Cutting a C₂₁H₁₅ radical with four hexagons into fragments: lower bounds in the extended Hubbard model

The molecule is C₂₁H₁₅, with the SMILES [CH2]C=C1C=CC2=C3C(=CC=C2C2=CC=CC=C2)C=CC=C13. Its 21 carbons, numbered in that order, have one π orbital each, and the 24 bonds are 1–2–…–17, 18–19–20–21, 3–21, 6–11, 7–21, 8–18 and 12–17. The Hamiltonian is H = −t Σ hᵢⱼ + U Σ nᵢ↑nᵢ↓ + V Σ (nᵢ − 1)(nⱼ − 1), where hᵢⱼ = Σσ (c†ᵢσ cⱼσ + h.c.) hops along a bond. Here t = 1, U = 6 and V = 1.5 on the bonds, so energies are in units of t.

We bound E₀, the lowest energy of this finite lattice model with 21 π electrons, using interacting pieces of at most six atoms.

Bounds are rounded outwards (lower ones down, upper ones up, after a tiny safety margin that can shift even round values). Gaps and percentages come from the printed numbers.

From above, the best determinant found gives −9.841 and a matrix-product state of bond dimension 300 gives E₀ ≤ −12.091, with a hopping energy of −21.2. For a lower bound, put xᵢ = nᵢ − 1 and qᵢ = xᵢ²/2. Since Σxᵢ = 0, the on-site terms equal 6Σqᵢ. If H is cut into pieces, E₀ is at least the sum of their lowest eigenvalues, each taken over all electron numbers N and spins S (Anderson's bound).

Start with the bonds. Each term is shared equally among those of the 24 pieces that contain it. Like pieces share a row.

piece | how many | N, S | energy ≥
−h₁₂ + 6q₁ + 3q₂ + (3/2)x₁x₂ | 1 | 2, 0 | −1.0001
−h₂₃ + 3q₂ + 2q₃ + (3/2)x₂x₃ | 9 | 2, 0 | −1.5616
−h₃,₂₁ + 2(q₃ + q₂₁) + (3/2)x₃x₂₁ | 6 | 2, 0 | −1.7656
−h₄₅ + 3(q₄ + q₅) + (3/2)x₄x₅ | 8 | 2, 0 | −1.3861

So E₀ ≥ −1.0001 − 9×1.5616 − 6×1.7656 − 8×1.3861 = −36.7369. The pieces' ground states disagree: ⟨q₂⟩ is 0.100 in {1, 2} but 0.189 in {2, 3} (the symmetry-averaged trial state has 0.084). Moving a little of a term to the piece where it contributes the higher energy raises the sum.

The next table tunes the shares, then adds a free-electron piece that spans the whole graph (its minimum is −Σ|one-electron levels|), and then lets overlapping pieces trade terms Sᵢ·Sⱼ, xᵢxⱼ and longer hops that cancel in the sum. A piece that lies inside a larger one is dropped. A linking piece is a bond that those rings miss, with its neighbours if that makes at most six.

pieces | how many | atoms in each | equal | tuned | free piece | trades | gap/hopping energy | seconds
bonds | 24 | 2 | −36.74 | −36.37 | −25.27 | −25.27 | 62% | 4.6
stars (an atom and its neighbours) | 20 | 3–4 | −19.38 | −15.33 | −15.33 | −15.20 | 15% | 9.0
connected triples | 34 | 3 | −21.95 | −18.28 | −17.84 | −17.81 | 27% | 18
hexagons with linking pieces | 6 | 5–6 | −15.94 | −14.87 | −14.84 | −14.70 | 12% | 22
connected sets of four | 57 | 4 | −21.58 | −14.83 | −14.83 | −14.43 | 11% | 110
bonds with all their neighbours | 23 | 4–6 | −18.82 | −14.35 | −14.35 | −13.91 | 8.6% | 98

For the bonds with all their neighbours, the three steps remove 66%, 0% and 7% of the equal shares' gap. The connected sets of four end above the hexagons with linking pieces, although the latter have up to six atoms.

Here is a whole certificate on the hexagons with linking pieces, with the shares from the column “tuned” rounded. A piece's slack is its mean in the trial state less its bound.

piece | copies | N, S | energy ≥ | slack
−(h₁₂ + h₂₃) − 0.4h₃₄ − 0.5h₃,₂₁ + 6(q₁ + q₂) + 5.3q₃ + 0.4q₄ + 0.3q₂₁ + 1.5(x₁x₂ + x₂x₃) + x₃x₄ + 1.3x₃x₂₁ | 1 | 5, 1/2 | −1.733 | 0.212
−0.6h₃₄ − 0.5(h₃,₂₁ + h₇,₂₁) − (h₄₅ + h₅₆) − 0.7h₆₇ + 0.7q₃ + 5.6q₄ + 6q₅ + 3.1q₆ + 2.5q₇ + 2.7q₂₁ + 0.5x₃x₄ + 0.2x₃x₂₁ + 1.5(x₄x₅ + x₅x₆) + 0.7x₆x₇ + 1.1x₇x₂₁ | 1 | 6, 0 | −2.869 | 0.769
−0.3(h₆₇ + h₆,₁₁) − 0.5h₇₈ − (h₈₉ + h₉,₁₀) − 0.4h₁₀,₁₁ + 2.1(q₆ + q₇) + 3.1q₈ + 6q₉ + 5.6q₁₀ − 0.1q₁₁ + 0.8x₆x₇ + 0.9x₇x₈ + 1.5(x₈x₉ + x₉x₁₀) + 0.6x₁₀x₁₁ | 1 | 6, 0 | −2.213 | 0.582
−0.7h₆,₁₁ − 0.6h₁₀,₁₁ − h₁₁,₁₂ − 0.4(h₁₂,₁₃ + h₁₂,₁₇) + 0.8q₆ + 0.4q₁₀ + 6.1q₁₁ + 6.5q₁₂ + 0.5(q₁₃ + q₁₇) + 1.5(x₆x₁₁ + x₁₁x₁₂) + 0.9x₁₀x₁₁ + 1.3(x₁₂x₁₃ + x₁₂x₁₇) | 1 | 6, 0 | −1.792 | 0.467
−0.5(h₇₈ + h₇,₂₁) − (h₈,₁₈ + h₁₈,₁₉ + h₁₉,₂₀ + h₂₀,₂₁) + 1.4q₇ + 2.9q₈ + 6(q₁₈ + q₁₉ + q₂₀) + 3q₂₁ + 0.6x₇x₈ + 0.4x₇x₂₁ + 1.5(x₈x₁₈ + x₁₈x₁₉ + x₁₉x₂₀ + x₂₀x₂₁) | 1 | 6, 0 | −3.254 | 0.670
−0.6(h₁₂,₁₃ + h₁₂,₁₇) − (h₁₃,₁₄ + h₁₄,₁₅ + h₁₅,₁₆ + h₁₆,₁₇) − 0.5q₁₂ + 5.5(q₁₃ + q₁₇) + 6(q₁₄ + q₁₅ + q₁₆) + 0.2(x₁₂x₁₃ + x₁₂x₁₇) + 1.5(x₁₃x₁₄ + x₁₄x₁₅ + x₁₅x₁₆ + x₁₆x₁₇) | 1 | 6, 0 | −3.029 | 0.099

So E₀ ≥ −1.733 − 2.869 − 2.213 − 1.792 − 3.254 − 3.029 = −14.890. The slacks add up to 2.799, which is this certificate's gap, and 27% of that lies in the piece on {3, 4, 5, 6, 7, 21}. The best entry in the table of all the cuts gives −13.91 ≤ E₀ ≤ −12.091.